Bounds on the magnetization of the Hubbard model on the zigzag ladder at n = 1

Spin-½ electrons move on an infinite one-dimensional lattice. The bonds are of two types:
  α (first neighbours): j–(j+1), with t = 1
  β (second neighbours): j–(j+2), with t = −1
Each site has four bonds.

  H = −Σ_bonds t T_ij + Σ_sites U d_i,

with T_ij = Σ_σ (c†_iσ c_jσ + h.c.), n_i = n_i↑ + n_i↓ and d_i = n_i↑ n_i↓. Here U = 6. There is n = 1 electron per site. Let m be twice the total Sᶻ per site, and e(m) the lowest energy per site at that m. How large can m be in a ground state, with and without a field term −b m?

Bounds are rounded outwards (lower ones down, upper ones up), the lines' intercepts down and trial values Φ up. Percentages come from the printed numbers, and the percentage of saturation is rounded up.

Lower bounds come from Anderson's argument. In a symmetry-averaged state equivalent terms have equal means, so one cell of H − μ Σ n_i − 2bSᶻ has the same mean as any cluster operator h with the same total coefficient for each type of term. That mean is at least the lowest level of h over all particle numbers. The coefficients are optimized on the sites 0 1 2 3, and then on 0 1 2 3 4 5 6, there with T_ij and S_i·S_j allowed on further pairs (S_i the spin at i), in 3 s a point. Upper bounds are from matrix-product states of bond dimension up to 56. The gap between the two is given relative to the energy 0.556 that the lowest trial state gains over uncorrelated sites, filled at random so as to minimize just the on-site terms. These have energy 0.

At m = 1/5, with sites numbered from 1 as listed, the coefficients on four sites, at μ = 2.5 and b = 0.688, round to
  h = −0.587(T_12 + T_34)/2 − 0.413 T_23 + (T_13 + T_24)/2 + 2.168(d_1 + d_4)/2 + 3.832(d_2 + d_3)/2 − 0.792(n_1 + n_4)/2 − 1.708(n_2 + n_3)/2 − 0.692(Sᶻ_1 + Sᶻ_4)/2 − 0.684(Sᶻ_2 + Sᶻ_3)/2.
With 0, 1, 2, … electrons the lowest levels are about 0.00, −1.48, −2.87, −3.39, −3.625, −3.40, −2.59, −1.14, 1.00. The proved minimum gives e ≥ −3.6249 + 2.5 + 0.688 × 0.2 ≥ −0.988.

At m = 2/3, the coefficients on four sites, at μ = 2.7 and b = 1.48, round to
  h = −0.5(T_12 + T_34)/2 − 0.5 T_23 + (T_13 + T_24)/2 + 1.62(d_1 + d_4)/2 + 4.38(d_2 + d_3)/2 − 0.47(n_1 + n_4)/2 − 2.23(n_2 + n_3)/2 − 1.24(Sᶻ_1 + Sᶻ_4)/2 − 1.72(Sᶻ_2 + Sᶻ_3)/2.
The levels are about 0.00, −2.09, −3.67, −4.176, −4.184, −3.85, −2.98, −1.78, 0.60. The proved minimum gives e ≥ −4.1842 + 2.7 + 1.48 × 2/3 ≥ −0.498. A separate certificate, not shown, has less rounded coefficients, and its own minimum over all particle numbers gives −0.495.

The table's other lower bounds, including all those on 7 sites, come from separate certificates that are not shown. Unless stated otherwise, what follows uses the better lower bound in each row. Full polarization is m = 1. Each certificate holds at every m, as a line of slope b below e(m).
m | lower bound, 4 sites | lower bound, 7 sites | upper bound | gap | the better bound's line
0 | −1.091 | −0.669 | −0.556 | 20% | −0.669
1/5 | −0.988 | −0.648 | −0.535 | 20% | −0.694 + 0.226m
1/3 | −0.885 | −0.615 | −0.513 | 18% | −0.705 + 0.27m
1/2 | −0.742 | −0.534 | −0.449 | 15% | −0.933 + 0.797m
3/5 | −0.594 | −0.448 | −0.384 | 12% | −0.997 + 0.914m
2/3 | −0.495 | −0.385 | −0.330 | 9.9% | −1.04 + 0.982m
The fully polarized state is a single product state, with e(1) = 0 exactly.

Without a field, no line may lie above a trial energy at the ground state's m. Here the state with m = 0 reaches −0.556, so m ≤ (−0.556 + 0.933)/0.797 ≤ 0.48. That is 48% of saturation at most. By convexity and spin reversal e(0) is the minimum, so full polarization costs at least 0.000 + 0.556 = 0.556 and at most 0.000 + 0.669 = 0.669 per site. To beat the state with m = 2/3, saturation needs b ≥ (0.000 + 0.330)/(1/3) ≥ 0.990.

In a field, m minimizes e − bm. A line a + sm and a trial value Φ of e − bm then require a + (s − b)m ≤ Φ.
  At b = 0.2 the state with m = 1/3 reaches −0.579, so m ≤ (−0.579 + 0.997)/(0.914 − 0.2) ≤ 0.59.
  At b = 0.4 the state with m = 1/2 reaches −0.649, so m ≤ (−0.649 + 1.040)/(0.982 − 0.4) ≤ 0.68.
  At b = 0.6 the state with m = 1/2 reaches −0.749, so m ≥ (−0.749 + 0.694)/(0.226 − 0.6) ≥ 0.14 and m ≤ (−0.749 + 1.040)/(0.982 − 0.6) ≤ 0.77.
  At b = 0.8 the state with m = 3/5 reaches −0.864, so m ≥ (−0.864 + 0.705)/(0.27 − 0.8) ≥ 0.30 and m ≤ (−0.864 + 1.040)/(0.982 − 0.8) ≤ 0.97.

Convexity also brackets the field that holds a given m between chords (lower limits under 0.01 are left out):
  m = 1/5: b ≤ (−0.384 + 0.648)/0.4 ≤ 0.66
  m = 1/3: b ≤ (−0.330 + 0.615)/(1/3) ≤ 0.86
  m = 1/2: b ≥ (−0.534 + 0.556)/0.5 ≥ 0.04 and b ≤ (0.000 + 0.534)/0.5 ≤ 1.07
  m = 3/5: b ≥ (−0.448 + 0.513)/(4/15) ≥ 0.24 and b ≤ (0.000 + 0.448)/0.4 ≤ 1.12
  m = 2/3: b ≥ (−0.385 + 0.513)/(1/3) ≥ 0.38 and b ≤ (0.000 + 0.385)/(1/3) ≤ 1.16